Spectral gap of a quantum graph with twelve vertices and 20 wires

The wires are AB, AC, AG, BK, BL, CD, CE, CJ, DE, DG, EF, EG, FH, FJ, GH, GI, HI, HJ, IK, JK of length 1. The Hamiltonian is −d²/dx², with ψ continuous and outgoing slopes that add up to zero at each vertex, so λ₁ = 0. Bound the gap λ₂. Does an extra wire raise it or lower it?

Bounds are rounded outwards (lower ones down, upper ones up). Percentages and ratios come from the printed bounds.

Cutting BL disconnects the graph, so rearrangement compares it only with an interval of the same length 20 (Nicaise): λ₂ ≥ π²/400 ≥ 0.0246.

From above, take ψ linear on each wire, with A = 2, B = 9, C = −2, D = −3, E = −3, F = −3, G = −2, H = −2, I = 0, J = −1, K = 4, L = 12.

wire | ℓ | ∫ψ′² | ∫ψ | ∫ψ²
AB | 1 | 49 | 11/2 | 103/3
AC | 1 | 16 | 0 | 4/3
AG | 1 | 16 | 0 | 4/3
BK | 1 | 25 | 13/2 | 133/3
BL | 1 | 9 | 21/2 | 111
CD | 1 | 1 | −5/2 | 19/3
CE | 1 | 1 | −5/2 | 19/3
CJ | 1 | 1 | −3/2 | 7/3
DE | 1 | 0 | −3 | 9
DG | 1 | 1 | −5/2 | 19/3
EF | 1 | 0 | −3 | 9
EG | 1 | 1 | −5/2 | 19/3
FH | 1 | 1 | −5/2 | 19/3
FJ | 1 | 4 | −2 | 13/3
GH | 1 | 0 | −2 | 4
GI | 1 | 4 | −1 | 4/3
HI | 1 | 4 | −1 | 4/3
HJ | 1 | 1 | −3/2 | 7/3
IK | 1 | 16 | 2 | 16/3
JK | 1 | 25 | 3/2 | 13/3
all | 20 | 175 | −3/2 | 802/3

With its mean removed, λ₂ ≤ 175/(802/3 − (−3/2)²/20) = 42000/64133 ≤ 0.6549.

On all such functions, ∫ψ′² − 0.63∫ψ² has the diagonal (2.37, 2.37, 3.16, 2.37, 3.16, 2.37, 3.95, 3.16, 2.37, 3.16, 2.37, 0.79) and the off-diagonals −1.105 for ℓ = 1. Of its pivots 2.37, 1.85, 2.50, 1.88, 1.32, 1.45, −6.14, 3.55, 2.46, 3.57, 1.52, 0.026, one is negative, so these functions' gap exceeds 0.63. The rest of a general ψ vanishes at the vertices, adds its energy without a cross term, and costs at least π². By Cauchy–Schwarz, 1/λ₂ ≤ 1/0.63 + 1/π², so λ₂ ≥ 0.5921. Dividing the wires into equal elements, the same two arguments give:

length | nodes | lower | upper | width/upper | time
1 | 12 | 0.605 | 0.646 | 6.3% | 1 ms
1/2 | 32 | 0.6118 | 0.6216 | 1.6% | 2 ms
1/4 | 72 | 0.6132 | 0.6157 | 0.41% | 4 ms
1/8 | 152 | 0.61353 | 0.61414 | 0.099% | 10 ms

On a wire of length ℓ, a solution of energy k² is fixed by its end values, which allows an exact count. The number of levels below k² is Σ⌊kℓ/π⌋ plus the number of negative Gaussian pivots of the vertex matrix with diagonal Σ cot kℓ and off-diagonals −1/sin kℓ.

Here every kℓ is below π, so only the pivots count.

k | pivots, A to L | count
0.78335 | 3.01, 2.35, 3.16, 2.38, 1.61, 1.76, −9.39, 4.41, 3.06, 4.44, 1.88, 2.0×10⁻⁵ | 1
0.78336 | 3.01, 2.35, 3.16, 2.38, 1.61, 1.76, −9.40, 4.41, 3.06, 4.44, 1.88, −1.8×10⁻⁵ | 2

The count alone gives 0.613637 ≤ λ₂ ≤ 0.613653, and its lower bound is 25 times the first one.

An extra wire adds both a connection and some length. The same count is repeated for four of the 66 pairs of vertices, starting where the trial ψ differs most.

added | ℓ | trial ψ at its vertices | new λ₂ ≥ | new λ₂ ≤ | change of midpoint
DL | 1 | −3, 12 | 0.83441 | 0.83442 | +36%
DL | 3 | −3, 12 | 0.46187 | 0.46188 | −25%
DL | 8 | −3, 12 | 0.14085 | 0.14086 | −77%
AB | 1 | 2, 9 | 0.60306 | 0.60307 | −1.7%
AB | 3 | 2, 9 | 0.41626 | 0.41627 | −32%
AB | 8 | 2, 9 | 0.15087 | 0.15088 | −75%
DI | 1 | −3, 0 | 0.62116 | 0.62117 | +1.2%
DI | 3 | −3, 0 | 0.58092 | 0.58094 | −5.3%
DI | 8 | −3, 0 | 0.17528 | 0.17529 | −71%
EH | 1 | −3, −2 | 0.60155 | 0.60156 | −2.0%
EH | 3 | −3, −2 | 0.54596 | 0.54597 | −11%
EH | 8 | −3, −2 | 0.17937 | 0.17938 | −71%

Among these, the largest rise is 36%, for DL of length 1, and the largest fall is 77%, for DL of length 8.